Bounds on the strength of the ¹A₁ → ¹B₁ line of hydrogen sulfide

Hydrogen sulfide, H₂S, lies in the yz plane, with z pointing from S along the bisector of its two equal bonds. It has S–H = 1.35 Å and ∠HSH = 92°. Ĥ is the Coulomb Hamiltonian of 8 electrons (10 more are frozen) in 6 orbitals: 4a₁² 2b₂² 5a₁² 2b₁² of Hartree–Fock (RHF) in cc-pVDZ, and the 2 virtual combinations closest to the STO-3G space. Its rounded integrals define a finite-basis problem, not the continuum one. Energies are in mEh, with totals counted from E(RHF) = −398.694 Eh. The Fock levels are 4a₁ −976 (73% on S), 2b₂ −581 (52% on H), 5a₁ −495 (79% on S), 2b₁ −380 (100% on S), 3b₂ 370 (52% on S) and 6a₁ 446 (52% on H). Percentages are uncertified weights of orbitals on sets of like atoms and, below, of vectors in excitations i → a of the RHF determinant (only the largest are listed). The active orbitals are then relaxed to minimize the mean energy of the two states below (CASSCF), and keep their names.

ψ₀ is the lowest of 37 ¹A₁ states and ψ₁ the lowest of 20 ¹B₁ states (in C₂v), ω above it. Bound T = |⟨ψ₁|Σx|ψ₀⟩|, with the sum over electrons, in bohr, and this component's oscillator strength f = ⅔ωT² (ω in Eh), given sharp floors under the next level of each symmetry. The trial pairs φ₀, φ₁ start from the determinant with RHF's occupations and its best single excitation (rank 0/1), and are improved by the Ritz method in their Krylov spaces. Bounds are rounded outwards. Widths are taken from the printed bounds; other table entries, intermediate steps and diagnostics use unrounded values.

As an exception, the bounds on f come from the printed ones on T and ω. The sines s₀ and s₁ and the margin e are rounded up, and the percentage after “at least” down.

ψ₁ is 95% 2b₁ → 6a₁. The second levels, rounded down and proved by untimed Cholesky factorizations, are β = 366 for ¹A₁ (91% 5a₁ → 6a₁) and 659 for ¹B₁ (61% 5a₁ 2b₁ → 6a₁²). Filling the highest eigenvalues of x in these orbitals, 1, 0, 0 and 0, with 8 electrons gives ‖Σx‖ ≤ 2.1.

A trial state with mean energy E and spread σ is within an angle tan θ ≤ σ/(β − E) of its target; call the resulting sines s₀ and s₁. Let t = |⟨φ₁|Σx|φ₀⟩|, and let Δ_j = √(‖Σx φ_j‖² − t²) be the size of whatever else the operator makes of φ_j. Splitting each ψ along and across its φ, Cauchy–Schwarz puts T within e = s₁Δ₀ + s₀Δ₁ + s₀s₁‖Σx‖ of t cos θ₀ cos θ₁.

At Krylov 4, tan θ₀ ≤ 7.699/(366 + 20.406) and tan θ₁ ≤ 14.55/(659 − 237.094), so s₀ = 0.0200 and s₁ = 0.0345. There t = 0.07343, Δ₀ = 0.0852 (36% 5a₁ 2b₁ → 3b₂² and 30% 4a₁ 2b₁ → 6a₁²) and Δ₁ = 1.01 (81% 4a₁ → 6a₁ and 12% 5a₁ → 6a₁). So e = 0.0345×0.0852 + 0.0200×1.01 + 0.0200×0.0345×2.1 ≈ 0.0246, and T lies between 0.9992×0.07343 − e and 0.07343 + e, in [0.048, 0.099]. Temple's corrections σ²/(β − E) are 0.153 and 0.502, which put ω in [256.99, 257.66] about E₁ − E₀ = 257.501.
trial pair | dimensions | ms | t | Δ₀ | Δ₁ | s₀ | s₁ | T | ω | f
rank 0/1 | 1/1 | 0.3 | 0.07370 | 0 | 1.00 | 0.406 | 0.425 | [0, 0.85] | [188, 346] | [0, 0.17]
Krylov 2 | 2/2 | 0.3 | 0.06899 | 0.106 | 1.01 | 0.130 | 0.197 | [0, 0.28] | [246, 270] | [0, 0.015]
Krylov 4 | 4/4 | 0.7 | 0.07343 | 0.0852 | 1.01 | 0.0200 | 0.0345 | [0.048, 0.099] | [256.99, 257.66] | [0.0003, 0.0017]
Krylov 6 | 6/6 | 1 | 0.07911 | 0.0871 | 1.01 | 0.00524 | 0.00559 | [0.073, 0.085] | [257.387, 257.411] | [0.00091, 0.00124]
Krylov 8 | 8/8 | 1 | 0.07947 | 0.0867 | 1.01 | 0.000953 | 0.00115 | [0.0784, 0.0806] | [257.398, 257.400] | [0.001054, 0.001115]

At Krylov 8, 90% of e comes from the lower state's angle alone; the upper state is 422 below its β, and the lower one 386. T's interval, of first order in the errors, is 2.8% of its middle wide, while ω's, of second order, is 0.00078%. This space has no diffuse or outer correlating orbitals, so the real line can lie far from the model's. The starting pair gives f = 0.000990, at least 6.0% too low.

Varying ∠HSH, with new orbitals, Krylov 8 gives:
∠HSH | upper state | s₀ | s₁ | T | ω
92° | 95% 2b₁ → 6a₁ | 0.000953 | 0.00115 | [0.0784, 0.0806] | [257.398, 257.400]
120° | 95% 2b₁ → 6a₁ | 0.00304 | 0.00149 | [0.1062, 0.1126] | [220.194, 220.199]
140° | 95% 2b₁ → 6a₁ | 0.00759 | 0.00116 | [0.249, 0.265] | [171.723, 171.738]
160° | 95% 2b₁ → 6a₁ | 0.0245 | 0.00206 | [0.357, 0.406] | [122.062, 122.153]

So T rises at each step from 92° to 160°. The energy ω falls at each step from 92° to 160°.